A ground-state bootstrap for a spin-½ chain of period two with XXX, XZ and ZZ terms

Each cell n ∈ ℤ has two spins ½, with Pauli matrices (Xₙ, Yₙ, Zₙ) and (X′ₙ, Y′ₙ, Z′ₙ), and

H = Σₙ [−XₙX′ₙXₙ₊₁ − XₙZ′ₙ − ZₙZ′ₙ].

Without a trial state, bound ⟨ZₙZ′ₙ⟩ and the energy per cell, e, in every translation-invariant ground state.

Bounds are rounded outwards (lower ones down, upper ones up). Widths and percentages come from the printed bounds.

A ground state is stationary and no local operator A can lower its energy, so ⟨[H, A]⟩ = 0 and ⟨A†[H, A]⟩ ≥ 0. For example,

[H, Xₙ] = 2i(−YₙZ′ₙ),
[H, Zₙ] = 2i(YₙZ′ₙ + Xₙ₋₁X′ₙ₋₁Yₙ + YₙX′ₙXₙ₊₁),
[H, X′ₙ] = 2i(−XₙY′ₙ − ZₙY′ₙ),
[H, Z′ₙ] = 2i(XₙY′ₙXₙ₊₁).

A semidefinite program over locally translation-invariant density matrices on five spins (ordered 1, 1′, 2, …) gives only ⟨ZₙZ′ₙ⟩ ≥ −1. Each line adds one equation, or the real part of one inequality, rescaled and with its strings translated to the origin. It was picked for its gain and brevity, from up to 12 violated ones tried at that step. Its value at the previous optimum and the program's new bound follow. Any last steps that gained almost nothing are left out.
- A = 2X₁ + iY₁Z′₁: ⟨X₁Z′₁ + 5Z₁Z′₁ + X₁X′₁X₂⟩ ≥ 4 (was −5.00), and now ⟨ZₙZ′ₙ⟩ ≥ 0.522.
- A = 2X₁ − Z₁ + 2iY₁Z′₁: ⟨7X₁Z′₁ + 10Z₁Z′₁ + 6X₁X′₁X₂ + 2X₁X′₁Z₂ + 2Z₁X′₁X₂ − 4X₁X′₁Z′₂⟩ ≥ 12 (was 11.64), and now ⟨ZₙZ′ₙ⟩ ≥ 0.538.
- A = X₁X′₁Y₂Z′₂: ⟨Z₁Z′₁ − X₁X′₁X₂ + X₁X′₁Z₂ + Y′₁Y₂Z′₂⟩ = 0 (was −0.33), and now ⟨ZₙZ′ₙ⟩ ≥ 0.543.

Starting afresh from ⟨ZₙZ′ₙ⟩ ≤ 1:
- A = Y′₁ − 2iX₁X′₁: ⟨5X₁Z′₁ + Z₁Z′₁ + X₁X′₁X₂⟩ ≥ 4 (was 1.00), and now ⟨ZₙZ′ₙ⟩ ≤ 0.827.
- A = X₁X′₁Y₂Z′₂: ⟨Z₁Z′₁ − X₁X′₁X₂ + X₁X′₁Z₂ + Y′₁Y₂Z′₂⟩ = 0 (was 0.89), and now ⟨ZₙZ′ₙ⟩ ≤ 0.717.
- A = X₁Z′₁Y₂: ⟨Y₁Y₂ − X₁Z′₁X₂Z′₂ + X₁Z′₁Z₂Z′₂ + X₁Z′₁Z₂X′₂X₃⟩ = 0 (was 0.16), and now ⟨ZₙZ′ₙ⟩ ≤ 0.715.

Starting afresh from e ≤ 1.945:
- A = Y₁ − iX₁Z′₁ + iZ₁Z′₁: ⟨3X₁Z′₁ + 3Z₁Z′₁ + 4X₁X′₁X₂ + X₁X′₁Z₂ + 2Y₁Y′₁X₂ − Z₁X′₁X₂ − 2X₁X′₁Z′₂⟩ ≥ 4 (was −9.34), and now e ≤ −0.889.
- A = Y′₁Z′₂: ⟨X₁X′₁Z′₂ + Z₁X′₁Z′₂ − X₁Z′₁X₂Z′₂ + Y′₁X₂Y′₂X₃⟩ = 0 (was −1.03), and now e ≤ −0.944.
- A = Y′₁ − 2iX₁X′₁: ⟨5X₁Z′₁ + Z₁Z′₁ + X₁X′₁X₂⟩ ≥ 4 (was 1.99), and now e ≤ −1.046.

The state may be averaged over complex conjugation and over the Pauli strings that commute with H, which settles many equations. With the remaining ones that fit the window (for single strings A within it), and the inequalities of all A on k adjacent spins, the bounds are as follows. Widths are those of e, relative to the estimate |e| ≈ 1.90985 from the trial state below.

spins | k | equations | ⟨ZₙZ′ₙ⟩ | e | width / |e| | time
3 | 1 | 1 | −0.001 to 1 | −2.237 to 0.001 | 117% | 0.08 s
4 | 1 | 3 | −0.001 to 1 | −2.001 to 0.001 | 105% | 0.09 s
5 | 3 | 7 | 0.608 to 0.650 | −1.942 to −1.869 | 3.8% | 0.3 s
6 | 3 | 28 | 0.609 to 0.650 | −1.942 to −1.874 | 3.6% | 0.7 s
7 | 4 | 80 | 0.630 to 0.645 | −1.932 to −1.896 | 1.9% | 18 s

A matrix-product state of bond dimension 32 has ⟨ZₙZ′ₙ⟩ = 0.6366 and proves e ≤ −1.90985. On seven spins:

conditions | ⟨ZₙZ′ₙ⟩
equations only | −0.794 to 0.794
equations, k = 1 | −0.001 to 0.794
equations, k = 2 | 0.581 to 0.681
equations, k = 3 | 0.611 to 0.647
equations, k = 4 | 0.630 to 0.645
e ≤ −1.90985 only | 0.545 to 0.733
equations, k = 4, e ≤ −1.90985 | 0.633 to 0.645

The interval from commutators, of width 0.015, is 13 times narrower than the one from the trial energy, of width 0.188. On seven spins positivity alone gives e ≥ −1.932, and commutators add nothing to these digits. Without a trial state, the best bounds are 0.630 ≤ ⟨ZₙZ′ₙ⟩ ≤ 0.645 and −1.932 ≤ e ≤ −1.896. They come from the first table's row for seven spins. The programs' certificates are not printed.